Jaynes–Cummings–Hubbard model on the anisotropic triangular lattice at filling 1

Each site of the infinite anisotropic triangular lattice (parallel chains, joined by zigzag bonds) holds any number of photons a, and one two-level atom with lowering operator σ, so that n = a†a + σ†σ counts excitations. A site has 2 chain bonds and 4 zigzag bonds.
H = −Σ_chain K_ij − 2 Σ_zigzag K_ij + Σ u_i, with K_ij = a_i†a_j + h.c. and u = −50σ†σ − 100(a†σ + σ†a).
Bound e, the lowest energy per site at mean density ⟨n⟩ = 1.

Bounds and percentage ranges are rounded outwards (lower ends down, upper ends up), and the tail's coefficients down. Gaps and other percentages come from the printed numbers.

Anderson's bound writes H as a sum of overlapping cluster Hamiltonians h, each at least its lowest level. A chemical potential handles the density: replacing u by v = u + 54n shifts e by 54. Each h conserves N = Σ n, so small N can be diagonalized (levels at or near the minimum are rounded down, to certified floors). For the tail of large N, h is bounded by a sum of one-site floors, since ±K_ij ≤ n_i + n_j, and a tangent to the lower polariton, −25 − √(625 + 10000n), gives u ≥ −31329/304 − (625/19)n.
A chain bond has h = −K₁₂ + 0.1(v₁ + v₂). On |σ, σ⟩, |a, σ⟩, |a, a⟩, |aσ, 0⟩, |a², 0⟩ (symmetrized) it is [0.8, −10√2, 0, 0, 0; −10√2, 5.8, −10√2, −1, 0; 0, −10√2, 10.8, 0, −2; 0, −1, 0, 5.8, −10√2; 0, 0, −2, −10√2, 10.8]. For N = 0…5 the lowest levels are 0, −7.798, −14.9324, −14.913, −14.308, −13.263. For whole n the floor is (211/190)n − 10.306 ≥ n − 10.306 on each end, so h ≥ N − 20.612, which is at least −14.612 from N = 6 on.
A zigzag bond has 2 times the h of a chain bond.
So e ≥ −54 − 14.9324 + 2 × (−29.8648) ≥ −128.662.

Trial states bound e from above. The best Gutzwiller product of one-site states that was found has n = 1. On-site energy −128.0776 and hopping 0 give e ≤ −128.077. Products of clusters of 2 sites, holding 1/4 of the zigzag bonds, give −128.101. Those of 3 sites, holding 1/3 of the chain bonds and 1/3 of the zigzag bonds, give −128.113. Those of 4 sites, holding 1/4 of the chain bonds and 1/2 of the zigzag bonds, give −128.129. A pair gas starts from n = 1 everywhere, each site in its lowest state, with energy −128.0776. Exciting a bond to the normalized first-order correction to its two sites costs Δ = 87.84, with matrix element τ = 1.016 and 2.033 on chain and zigzag bonds. Let ψ be the square root of a distribution that excites disjoint bonds with weight y² each, y = 0.012 and 0.023. As ψ ≥ 0 and no off-diagonal element of H is positive, other hops can be dropped, and a bond that is excited with probability w adds at most w(Δ − 2τ/y). The monomer–dimer recursion gives w ≥ 0.0001433 and 0.0005267. With 1 and 2 bonds per site that adds at most −0.1053, so e ≤ −128.182.

In the table, a cluster's bonds first have equal weights within a class, each with its share of its ends. Then each u, n and bond gets its own weight. The chemical potential is optimized for every entry. Sectors up to the listed N are certified one by one, on symmetric states, which hold the lowest level by Perron–Frobenius. An asterisk means that the tail's floor is reached, so a higher N could do better. Gaps from the reweighted bounds to −128.182 are relative to T = 0.210, the size of the retained hopping energy in the pair gas.
clusters | sites | N ≤ | states in the largest sector | e ≥ (equal) | e ≥ (reweighted) | gap | seconds
bonds | 2, 2 | 18 | 37 | −128.662 | −128.662 | 229% | 0.2
pairs of adjacent bonds of one class | 3, 3 | 12 | 301 | −128.474 | −128.410* | 109% | 2
triangles | 3 | 10 | 211 | −128.417 | −128.403 | 105% | 0.4
two triangles on one bond | 4, 4 | 12 | 2348 | −128.340 | −128.317 | 64% | 3

Once averaged over the lattice's symmetries, a state has the same ⟨n⟩, ⟨u⟩ and ⟨K⟩ throughout each class, and reweighting exploits that. The optimum of the equally weighted two triangles on one bond has these uncertified averages:
part | averages | its best share of the class's u or K
α: 2 sites of degree 2 | ⟨n⟩ = 1.00, ⟨u⟩ = −127.72 | <0.01
β: 2 sites of degree 3 | ⟨n⟩ = 1.00, ⟨u⟩ = −127.86 | 0.01
2 chain bonds α–β | ⟨K⟩ = 0.08 | 0.02
2 zigzag bonds α–β | ⟨K⟩ = 0.13 | 0.01
1 zigzag bond β–β | ⟨K⟩ = 0.11 | <0.01
γ: 2 sites of degree 3 | ⟨n⟩ = 1.00, ⟨u⟩ = −127.84 | 0.83
δ: 2 sites of degree 2 | ⟨n⟩ = 1.00, ⟨u⟩ = −127.74 | 0.16
1 chain bond γ–γ | ⟨K⟩ = 0.08 | 0.98
4 zigzag bonds γ–δ | ⟨K⟩ = 0.11 | 0.99
After reweighting, ⟨u⟩ = −127.83 to −127.80 on sites, ⟨K⟩ = 0.07 on chain bonds and ⟨K⟩ = 0.11 on zigzag bonds. Leaving the weights of n, of u or of the bonds unoptimized gives −128.333, −128.337 or −128.328. With all weights free, also making equivalent sites agree on every P(n) up to n = 4 gives −128.316. Thus −128.316 ≤ e ≤ −128.182, and the Gutzwiller bound is too high by 50% to 114% of T.

With the hopping scaled by s, using reweighted two triangles on one bond (the Gutzwiller bound stays at −128.077):
s | e ≥
1/4 | −128.092
1/2 | −128.135
3/4 | −128.209
5/4 | −128.463 (limited by the tail)
3/2 | −128.651 (limited by the tail)
2 | −129.169 (limited by the tail)
As e is concave in s, the true hopping energy at s = 1 is at least (−128.651 + 128.182)/0.5 = −0.938 and at most (−128.182 + 128.092)/0.75 = −0.12.